The minimal polynomial of eight Pauli strings on two qubits

Each site has a spin ½ with Pauli matrices X, Y, Z, and a string is a product of these. Without writing a matrix, find the lowest eigenvalue E₀ of
  (a) H = X₁ − Z₁ − Y₁ − X₂ + X₁X₂ − Z₁X₂ + Z₁Z₂ + Y₁Z₂
  (b) H = 2X₁ + 2Z₁ + Y₁ + 2X₂ − X₁X₂ + Z₁X₂ − Z₁Z₂ − 2Y₁Z₂
  (c) H = −2X₁ + 3Z₁ − 3Y₁ − 2X₂ − X₁X₂ − 3Z₁X₂ + 3Z₁Z₂ + 2Y₁Z₂

Bounds are rounded outwards (lower ones down, upper ones up). Percentages come from the rounded numbers as printed, and are rounded up.

(a) In H², only commuting pairs leave cross terms:
  2(X₁)(−X₂) = −2X₁X₂
  2(X₁)(X₁X₂) = 2X₂
  2(−Z₁)(−X₂) = 2Z₁X₂
  2(−Z₁)(−Z₁X₂) = 2X₂
  2(−Z₁)(Z₁Z₂) = −2Z₂
  2(−Y₁)(−X₂) = 2Y₁X₂
  2(−Y₁)(Y₁Z₂) = −2Z₂
  2(−X₂)(X₁X₂) = −2X₁
  2(−X₂)(−Z₁X₂) = 2Z₁
  2(X₁X₂)(Z₁Z₂) = −2Y₁Y₂
  2(X₁X₂)(Y₁Z₂) = 2Z₁Y₂
  2(−Z₁X₂)(Y₁Z₂) = 2X₁Y₂
Multiplying on,
  H² = 8 + 2Z₁ − 2X₁X₂ + 4X₂ + 2Y₁X₂ − 2X₁ + 2Z₁X₂ − 4Z₂ + 2Z₁Y₂ − 2Y₁Y₂ + 2X₁Y₂
  H³ = −12 + 14X₁ − 18Z₁ − 14Y₁ − 18X₂ + 18X₁X₂ − 16Z₁X₂ + 14Z₁Z₂ + 16Y₁Z₂ − 2Y₁X₂ + 2Z₂ − 2X₁Z₂ + 2Y₁Y₂ − 2Z₁Y₂ + 2Y₂
  H⁴ = 128 + 16Y₁ + 48Z₁ − 48X₁X₂ + 80X₂ + 32Y₁X₂ − 16Y₁Z₂ − 16Z₁Z₂ − 48X₁ + 48Z₁X₂ − 64Z₂ + 32Z₁Y₂ − 32Y₁Y₂ + 32X₁Y₂

Try H⁴ = a + bH + cH² + dH³. Four of the coefficients require
  X₁Y₂: 2c = 32
  X₁Z₂: −2d = 0
  Y₁: −b − 14d = 16
  constant: a + 8c − 12d = 128
The only solution is a = 0, b = −16, c = 16, d = 0, and it fits every string. No lower degree works, so the eigenvalues are exactly the roots of x⁴ − 16x² + 16x = x(x³ − 16x + 16). At x = −4.43 − u, x³ − 16x + 16 is −(u³ + 13.29u² + 42.8747u + 0.0583…), which has no zero for u ≥ 0, and at x = −4.42 it has the other sign, about 0.37. The factor x vanishes at 0. So the lowest root lies between −4.43 and −4.42.

For comparison, take the state (unnormalized, with Z = 1 on ↑):
  2|↑↑⟩ + 3|↑↓⟩ − |↓↑⟩ + (−1 + i)|↓↓⟩ on sites 1 and 2, with ⟨X₁⟩ = ⟨X₁X₂⟩ = −5/8, ⟨Y₁⟩ = 3/8, ⟨Z₁⟩ = ⟨Z₁X₂⟩ = 5/8, ⟨X₂⟩ = 7/8, ⟨Y₁Z₂⟩ = −3/8, ⟨Z₁Z₂⟩ = −1/4
This gives ⟨H⟩ = −5/8 − 5/8 − 3/8 − 7/8 − 5/8 − 5/8 − 1/4 − 3/8 = −35/8 = −4.375. So −4.43 ≤ E₀ ≤ −4.42, and that state misses at most 1.3% of E₀.

(b) The cross terms are
  2(2X₁)(2X₂) = 8X₁X₂
  2(2X₁)(−X₁X₂) = −4X₂
  2(2Z₁)(2X₂) = 8Z₁X₂
  2(2Z₁)(Z₁X₂) = 4X₂
  2(2Z₁)(−Z₁Z₂) = −4Z₂
  2(Y₁)(2X₂) = 4Y₁X₂
  2(Y₁)(−2Y₁Z₂) = −4Z₂
  2(2X₂)(−X₁X₂) = −4X₁
  2(2X₂)(Z₁X₂) = 4Z₁
  2(−X₁X₂)(−Z₁Z₂) = −2Y₁Y₂
  2(−X₁X₂)(−2Y₁Z₂) = 4Z₁Y₂
  2(Z₁X₂)(−2Y₁Z₂) = 4X₁Y₂
Multiplying on,
  H² = 20 + 4Z₁ + 8X₁X₂ + 4Y₁X₂ − 4X₁ + 8Z₁X₂ − 8Z₂ + 4Z₁Y₂ − 2Y₁Y₂ + 4X₁Y₂
  H³ = 56X₁ + 64Z₁ + 44Y₁ + 84X₂ − 38X₁X₂ + 36Z₁X₂ − 38Z₁Z₂ − 56Y₁Z₂ − 4Y₁X₂ − 4Z₂ − 18X₁Z₂ + 8Y₁Y₂ − 16Z₁Y₂ + 12X₁Y₂ + 14Y₂
  H⁴ = 676 + 160Z₁ + 320X₁X₂ + 160Y₁X₂ − 160X₁ + 320Z₁X₂ − 320Z₂ + 160Z₁Y₂ − 80Y₁Y₂ + 160X₁Y₂

Try H⁴ = a + bH + cH² + dH³. Four of the coefficients require
  X₁Z₂: −18d = 0
  constant: a + 20c = 676
  Y₁: b + 44d = 0
  Y₁X₂: 4c − 4d = 160
The only solution is a = −124, b = 0, c = 40, d = 0, which fits every string and gives x⁴ − 40x² + 124. The largest x² is 20 + 2√69 ≈ 36.6132, so E₀ = −√(20 + 2√69).

For comparison, take the state:
  (2 − i)|↑↑⟩ + (−2 + 2i)|↑↓⟩ + (−2 + i)|↓↑⟩ + 5|↓↓⟩ on sites 1 and 2, with ⟨X₁⟩ = −30/43, ⟨Y₁⟩ = −20/43, ⟨Z₁⟩ = −17/43, ⟨X₂⟩ = −32/43, ⟨X₁X₂⟩ = 32/43, ⟨Y₁Z₂⟩ = 20/43, ⟨Z₁X₂⟩ = 8/43, ⟨Z₁Z₂⟩ = 17/43
This gives ⟨H⟩ = 2·(−30/43) + 2·(−17/43) − 20/43 + 2·(−32/43) − 32/43 + 8/43 − 17/43 − 2·(20/43) = −259/43 ≤ −6.0232. So −6.0509 ≤ E₀ ≤ −6.0508, and that state misses at most 0.46% of E₀.

(c) The cross terms are
  2(−2X₁)(−2X₂) = 8X₁X₂
  2(−2X₁)(−X₁X₂) = 4X₂
  2(3Z₁)(−2X₂) = −12Z₁X₂
  2(3Z₁)(−3Z₁X₂) = −18X₂
  2(3Z₁)(3Z₁Z₂) = 18Z₂
  2(−3Y₁)(−2X₂) = 12Y₁X₂
  2(−3Y₁)(2Y₁Z₂) = −12Z₂
  2(−2X₂)(−X₁X₂) = 4X₁
  2(−2X₂)(−3Z₁X₂) = 12Z₁
  2(−X₁X₂)(3Z₁Z₂) = 6Y₁Y₂
  2(−X₁X₂)(2Y₁Z₂) = −4Z₁Y₂
  2(−3Z₁X₂)(2Y₁Z₂) = 12X₁Y₂
Multiplying on,
  H² = 49 + 12Z₁ + 8X₁X₂ − 14X₂ + 12Y₁X₂ + 4X₁ − 12Z₁X₂ + 6Z₂ − 4Z₁Y₂ + 6Y₁Y₂ + 12X₁Y₂
  H³ = 84 − 100X₁ + 231Z₁ − 159Y₁ − 226X₂ − 55X₁X₂ − 237Z₁X₂ + 171Z₁Z₂ + 120Y₁Z₂ + 78Y₁X₂ + 36Z₂ − 30X₁Z₂ − 24Y₁Y₂ + 16Z₁Y₂ + 60X₁Y₂ − 54Y₂
  H⁴ = 3341 − 336Y₁ + 1512Z₁ + 672X₁X₂ − 1596X₂ + 1176Y₁X₂ + 224Y₁Z₂ + 336Z₁Z₂ + 168X₁ − 1512Z₁X₂ + 588Z₂ − 392Z₁Y₂ + 588Y₁Y₂ + 1176X₁Y₂

Try H⁴ = a + bH + cH² + dH³. Four of the coefficients require
  X₁Z₂: −30d = 0
  Y₁: −3b − 159d = −336
  Y₁X₂: 12c + 78d = 1176
  constant: a + 49c + 84d = 3341
The only solution is a = −1461, b = 112, c = 98, d = 0, which fits every string and gives x⁴ − 98x² − 112x + 1461. At x = −7.64 − u, it is u⁴ + 30.56u³ + 252.2176u² + 398.33…u + 3.46…, and at x = −7.63 it is about −0.49. So the lowest root lies between −7.64 and −7.63.

For comparison, take the state:
  3|↑↑⟩ + (6 + i)|↑↓⟩ + 7|↓↑⟩ + (1 + 4i)|↓↓⟩ on sites 1 and 2, with ⟨X₁⟩ = 31/56, ⟨Y₁⟩ = 23/56, ⟨Z₁⟩ = −5/28, ⟨X₂⟩ = 25/56, ⟨X₁X₂⟩ = 45/56, ⟨Y₁Z₂⟩ = −23/56, ⟨Z₁X₂⟩ = 11/56, ⟨Z₁Z₂⟩ = −15/28
This gives ⟨H⟩ = −2·(31/56) + 3·(−5/28) − 3·(23/56) − 2·(25/56) − 45/56 − 3·(11/56) + 3·(−15/28) + 2·(−23/56) = −425/56 ≤ −7.5892. So −7.64 ≤ E₀ ≤ −7.63, and that state misses at most 0.67% of E₀.